Anticommuting sets for the Majorana–Hubbard model on two tetrahedra that share an edge

The γᵢ are Hermitian, with γᵢγⱼ + γⱼγᵢ = 2δᵢⱼ, and act on 8 states, of both fermion parities. A string is a Hermitian product such as iγ₁γ₂, and squares to 1. Enclose the lowest eigenvalue E₀ of
  (a) H = −iγ₁γ₂ − iγ₁γ₃ − iγ₁γ₄ − iγ₂γ₃ − iγ₂γ₄ − iγ₃γ₄ − iγ₃γ₅ − iγ₃γ₆ − iγ₄γ₅ − iγ₄γ₆ − iγ₅γ₆ + 3γ₁γ₂γ₃γ₆ + 3γ₁γ₃γ₄γ₅ + 3γ₃γ₄γ₅γ₆
  (b) H = 2iγ₁γ₂ − iγ₁γ₃ − iγ₁γ₄ + iγ₂γ₃ + 2iγ₂γ₄ + iγ₃γ₄ − iγ₃γ₅ + 2iγ₃γ₆ − iγ₄γ₅ + iγ₄γ₆ + 2iγ₅γ₆ + γ₁γ₂γ₃γ₄ + 3γ₁γ₃γ₄γ₅ + 3γ₂γ₃γ₅γ₆ + γ₂γ₄γ₅γ₆

Bounds are rounded outwards (lower ones down, upper ones up). Percentages come from the rounded numbers as printed.

(a) Giving each term its own lowest eigenvalue, E₀ ≥ −20. These terms anticommute:
  iγ₁γ₂ with iγ₁γ₃, iγ₁γ₄, iγ₂γ₃, iγ₂γ₄, γ₁γ₃γ₄γ₅
  iγ₁γ₃ with iγ₁γ₄, iγ₂γ₃, iγ₃γ₄, iγ₃γ₅, iγ₃γ₆, γ₃γ₄γ₅γ₆
  iγ₁γ₄ with iγ₂γ₄, iγ₃γ₄, iγ₄γ₅, iγ₄γ₆, γ₁γ₂γ₃γ₆, γ₃γ₄γ₅γ₆
  iγ₂γ₃ with iγ₂γ₄, iγ₃γ₄, iγ₃γ₅, iγ₃γ₆, γ₁γ₃γ₄γ₅, γ₃γ₄γ₅γ₆
  iγ₂γ₄ with iγ₃γ₄, iγ₄γ₅, iγ₄γ₆, γ₁γ₂γ₃γ₆, γ₁γ₃γ₄γ₅, γ₃γ₄γ₅γ₆
  iγ₃γ₄ with iγ₃γ₅, iγ₃γ₆, iγ₄γ₅, iγ₄γ₆, γ₁γ₂γ₃γ₆
  iγ₃γ₅ with iγ₃γ₆, iγ₄γ₅, iγ₅γ₆, γ₁γ₂γ₃γ₆
  iγ₃γ₆ with iγ₄γ₆, iγ₅γ₆, γ₁γ₃γ₄γ₅
  iγ₄γ₅ with iγ₄γ₆, iγ₅γ₆
  iγ₄γ₆ with iγ₅γ₆, γ₁γ₂γ₃γ₆, γ₁γ₃γ₄γ₅
  iγ₅γ₆ with γ₁γ₂γ₃γ₆, γ₁γ₃γ₄γ₅
  γ₁γ₃γ₄γ₅ with γ₃γ₄γ₅γ₆
A sum Σ aP of mutually anticommuting strings squares to Σ a², so it is at least −√(Σ a²). Splitting the terms into such groups,
  −iγ₁γ₃ − iγ₃γ₅ − iγ₃γ₆ ≥ −√(1 + 1 + 1) = −√3
  −iγ₂γ₃ − iγ₂γ₄ + 3γ₁γ₃γ₄γ₅ + 3γ₃γ₄γ₅γ₆ ≥ −√(1 + 1 + 9 + 9) = −2√5
  −iγ₁γ₄ − iγ₃γ₄ + 3γ₁γ₂γ₃γ₆ − iγ₄γ₆ ≥ −√(1 + 1 + 9 + 1) = −2√3
  −iγ₄γ₅ − iγ₅γ₆ ≥ −√(1 + 1) = −√2
  −iγ₁γ₂ ≥ −1
and E₀ ≥ −1 − √2 − 3√3 − 2√5 ≥ −12.0826.

Putting a = ⟨P⟩ gives Σ⟨P⟩² ≤ 1 on any such set. These inequalities can be added with weights, even where the sets overlap. The weighted sets
  2 × {iγ₁γ₂, iγ₁γ₃, iγ₁γ₄}
  1 × {iγ₁γ₂, iγ₂γ₃, iγ₂γ₄, γ₁γ₃γ₄γ₅}
  2 × {iγ₁γ₃, iγ₂γ₃, iγ₃γ₄, iγ₃γ₅, iγ₃γ₆}
  7 × {iγ₁γ₄, iγ₂γ₄, iγ₃γ₄, iγ₄γ₆, γ₁γ₂γ₃γ₆}
  3 × {iγ₃γ₅, iγ₄γ₅, iγ₅γ₆}
  2 × {iγ₃γ₅, iγ₅γ₆, γ₁γ₂γ₃γ₆}
  2 × {iγ₃γ₆, iγ₄γ₆, iγ₅γ₆, γ₁γ₃γ₄γ₅}
  10 × {iγ₂γ₃, iγ₂γ₄, γ₁γ₃γ₄γ₅, γ₃γ₄γ₅γ₆}
add up to 3⟨iγ₁γ₂⟩² + 4⟨iγ₁γ₃⟩² + 9⟨iγ₁γ₄⟩² + 13⟨iγ₂γ₃⟩² + 18⟨iγ₂γ₄⟩² + 9⟨iγ₃γ₄⟩² + 7⟨iγ₃γ₅⟩² + 4⟨iγ₃γ₆⟩² + 3⟨iγ₄γ₅⟩² + 9⟨iγ₄γ₆⟩² + 7⟨iγ₅γ₆⟩² + 9⟨γ₁γ₂γ₃γ₆⟩² + 13⟨γ₁γ₃γ₄γ₅⟩² + 10⟨γ₃γ₄γ₅γ₆⟩² ≤ 29. By Cauchy–Schwarz, with each squared coupling divided by its coefficient in that sum,
  ⟨H⟩² ≤ 29·(1/3 + 1/4 + 1/9 + 1/13 + 1/18 + 1/9 + 1/7 + 1/4 + 1/3 + 1/9 + 1/7 + 9/9 + 9/13 + 9/10) = 1071289/8190,
so E₀ ≥ −11.4370.

For an upper bound, start from the state with iγ₁γ₃ = iγ₄γ₅ = 1, iγ₂γ₆ = −1. With c = cos θ and s = sin θ, U = exp(iθG/2) has U†PU = cP + i·sPG if P anticommutes with G. Apply U in turn for
  G = iγ₂γ₃, c₁ = 3/5, s₁ = −4/5
  G = γ₁γ₂γ₄γ₆, c₂ = 24/25, s₂ = 7/25
Only products of the fixed strings have nonzero means in the starting state, so ⟨iγ₁γ₂⟩ = −s₁ = 4/5, ⟨iγ₁γ₃⟩ = c₁c₂ = 72/125, ⟨iγ₁γ₄⟩ = ⟨iγ₂γ₃⟩ = ⟨iγ₂γ₄⟩ = ⟨iγ₃γ₅⟩ = ⟨iγ₄γ₆⟩ = 0, ⟨iγ₃γ₄⟩ = s₂ = 7/25, ⟨iγ₃γ₆⟩ = −s₁c₂ = 96/125, ⟨iγ₄γ₅⟩ = c₂ = 24/25, ⟨iγ₅γ₆⟩ = −s₁s₂ = 28/125, ⟨γ₁γ₂γ₃γ₆⟩ = −c₂ = −24/25, ⟨γ₁γ₃γ₄γ₅⟩ = −c₁ = −3/5, ⟨γ₃γ₄γ₅γ₆⟩ = s₁ = −4/5. This gives ⟨H⟩ = −4/5 − 72/125 − 7/25 − 96/125 − 24/25 − 28/125 + 3·(−24/25) + 3·(−3/5) + 3·(−4/5) = −10.688.

Hence −11.4370 ≤ E₀ ≤ −10.688, a gap of 7.0% of the trial energy's depth below the spectrum's mean (at 0). Numerically (uncertified) E₀ ≈ −10.8027, so the lower bound has 85% of the slack. In the numerical ground state the sets have Σ⟨P⟩² ≈ 0.94, 1.00, 1.00, 1.00, 0.96, 0.96, 0.98, 1.00. Equality in the bound would need, among other things, ⟨iγ₃γ₅⟩ ≈ 0.36, ⟨iγ₄γ₆⟩ ≈ 0.28 and ⟨iγ₁γ₄⟩ ≈ 0.28, where that state has −0.09, 0.03 and 0.10.

(b) Term by term, E₀ ≥ −23. These terms anticommute:
  iγ₁γ₂ with iγ₁γ₃, iγ₁γ₄, iγ₂γ₃, iγ₂γ₄, γ₁γ₃γ₄γ₅, γ₂γ₃γ₅γ₆, γ₂γ₄γ₅γ₆
  iγ₁γ₃ with iγ₁γ₄, iγ₂γ₃, iγ₃γ₄, iγ₃γ₅, iγ₃γ₆, γ₂γ₃γ₅γ₆
  iγ₁γ₄ with iγ₂γ₄, iγ₃γ₄, iγ₄γ₅, iγ₄γ₆, γ₂γ₄γ₅γ₆
  iγ₂γ₃ with iγ₂γ₄, iγ₃γ₄, iγ₃γ₅, iγ₃γ₆, γ₁γ₃γ₄γ₅, γ₂γ₄γ₅γ₆
  iγ₂γ₄ with iγ₃γ₄, iγ₄γ₅, iγ₄γ₆, γ₁γ₃γ₄γ₅, γ₂γ₃γ₅γ₆
  iγ₃γ₄ with iγ₃γ₅, iγ₃γ₆, iγ₄γ₅, iγ₄γ₆, γ₂γ₃γ₅γ₆, γ₂γ₄γ₅γ₆
  iγ₃γ₅ with iγ₃γ₆, iγ₄γ₅, iγ₅γ₆, γ₁γ₂γ₃γ₄, γ₂γ₄γ₅γ₆
  iγ₃γ₆ with iγ₄γ₆, iγ₅γ₆, γ₁γ₂γ₃γ₄, γ₁γ₃γ₄γ₅, γ₂γ₄γ₅γ₆
  iγ₄γ₅ with iγ₄γ₆, iγ₅γ₆, γ₁γ₂γ₃γ₄, γ₂γ₃γ₅γ₆
  iγ₄γ₆ with iγ₅γ₆, γ₁γ₂γ₃γ₄, γ₁γ₃γ₄γ₅, γ₂γ₃γ₅γ₆
  iγ₅γ₆ with γ₁γ₃γ₄γ₅
  γ₁γ₂γ₃γ₄ with γ₁γ₃γ₄γ₅
  γ₂γ₃γ₅γ₆ with γ₂γ₄γ₅γ₆
Grouping the terms,
  2iγ₁γ₂ + 2iγ₂γ₄ + 3γ₂γ₃γ₅γ₆ ≥ −√(4 + 4 + 9) = −√17
  −iγ₁γ₃ + iγ₂γ₃ + iγ₃γ₄ − iγ₃γ₅ ≥ −√(1 + 1 + 1 + 1) = −2
  −iγ₁γ₄ + γ₂γ₄γ₅γ₆ ≥ −√(1 + 1) = −√2
  γ₁γ₂γ₃γ₄ − iγ₄γ₅ ≥ −√(1 + 1) = −√2
  3γ₁γ₃γ₄γ₅ + 2iγ₃γ₆ + iγ₄γ₆ + 2iγ₅γ₆ ≥ −√(9 + 4 + 1 + 4) = −3√2
and E₀ ≥ −2 − 5√2 − √17 ≥ −13.1942.

The weighted sets
  1 × {iγ₁γ₂, iγ₁γ₃, iγ₁γ₄}
  1 × {iγ₁γ₂, iγ₁γ₄, iγ₂γ₄}
  1 × {iγ₁γ₂, iγ₂γ₃, iγ₂γ₄, γ₁γ₃γ₄γ₅}
  2 × {iγ₁γ₃, iγ₂γ₃, iγ₃γ₄, iγ₃γ₅, iγ₃γ₆}
  2 × {iγ₃γ₆, iγ₄γ₆, γ₁γ₂γ₃γ₄, γ₁γ₃γ₄γ₅}
  4 × {iγ₃γ₆, iγ₄γ₆, iγ₅γ₆, γ₁γ₃γ₄γ₅}
  3 × {iγ₂γ₄, iγ₃γ₄, iγ₄γ₅, iγ₄γ₆, γ₂γ₃γ₅γ₆}
  3 × {iγ₁γ₂, γ₂γ₃γ₅γ₆, γ₂γ₄γ₅γ₆}
add up to 6⟨iγ₁γ₂⟩² + 3⟨iγ₁γ₃⟩² + 2⟨iγ₁γ₄⟩² + 3⟨iγ₂γ₃⟩² + 5⟨iγ₂γ₄⟩² + 5⟨iγ₃γ₄⟩² + 2⟨iγ₃γ₅⟩² + 8⟨iγ₃γ₆⟩² + 3⟨iγ₄γ₅⟩² + 9⟨iγ₄γ₆⟩² + 4⟨iγ₅γ₆⟩² + 2⟨γ₁γ₂γ₃γ₄⟩² + 7⟨γ₁γ₃γ₄γ₅⟩² + 6⟨γ₂γ₃γ₅γ₆⟩² + 3⟨γ₂γ₄γ₅γ₆⟩² ≤ 17. By Cauchy–Schwarz,
  ⟨H⟩² ≤ 17·(4/6 + 1/3 + 1/2 + 1/3 + 4/5 + 1/5 + 1/2 + 4/8 + 1/3 + 1/9 + 4/4 + 1/2 + 9/7 + 9/6 + 1/3) = 19057/126,
so E₀ ≥ −12.2983.

For an upper bound, start from the state with iγ₁γ₃ = 1, iγ₂γ₄ = iγ₅γ₆ = −1. Apply U in turn for
  G = iγ₂γ₅, c₁ = 4/5, s₁ = 3/5
  G = iγ₃γ₄, c₂ = 4/5, s₂ = −3/5
  G = iγ₁γ₄, c₃ = 4/5, s₃ = 3/5
  G = iγ₂γ₆, c₄ = 24/25, s₄ = −7/25
Then ⟨iγ₁γ₂⟩ = −c₁c₂s₃c₄ = −1152/3125, ⟨iγ₁γ₃⟩ = c₂c₃ = 16/25, ⟨iγ₁γ₄⟩ = ⟨γ₂γ₃γ₅γ₆⟩ = s₂ = −3/5, ⟨iγ₂γ₃⟩ = c₁s₂c₄ = −288/625, ⟨iγ₂γ₄⟩ = −c₁c₂c₃c₄ = −1536/3125, ⟨iγ₃γ₄⟩ = −c₂s₃ = −12/25, ⟨iγ₃γ₅⟩ = −s₁s₂ = 9/25, ⟨iγ₃γ₆⟩ = −c₁s₂s₄ = −84/625, ⟨iγ₄γ₅⟩ = s₁c₂c₃ = 48/125, ⟨iγ₄γ₆⟩ = c₁c₂c₃s₄ = −448/3125, ⟨iγ₅γ₆⟩ = ⟨γ₁γ₂γ₃γ₄⟩ = −c₁c₄ = −96/125, ⟨γ₁γ₃γ₄γ₅⟩ = −s₁ = −3/5, ⟨γ₂γ₄γ₅γ₆⟩ = −c₂c₃ = −16/25. This gives ⟨H⟩ = 2·(−1152/3125) − 16/25 + 3/5 − 288/625 + 2·(−1536/3125) − 12/25 − 9/25 + 2·(−84/625) − 48/125 − 448/3125 + 2·(−96/125) − 96/125 + 3·(−3/5) + 3·(−3/5) − 16/25 ≤ −10.4012.

Hence −12.2983 ≤ E₀ ≤ −10.4012, a gap of 18% of the trial energy's depth below the spectrum's mean (at 0). Numerically E₀ ≈ −10.5639, so the lower bound has 91% of the slack. In the ground state the sets have Σ⟨P⟩² ≈ 0.93, 0.83, 0.94, 1.00, 1.00, 1.00, 1.00, 0.93. Equality in the bound would need, among other things, ⟨iγ₁γ₄⟩ ≈ 0.69, ⟨iγ₃γ₆⟩ ≈ −0.35 and ⟨γ₂γ₃γ₅γ₆⟩ ≈ −0.69, where that state has −0.60, −0.20 and −0.60.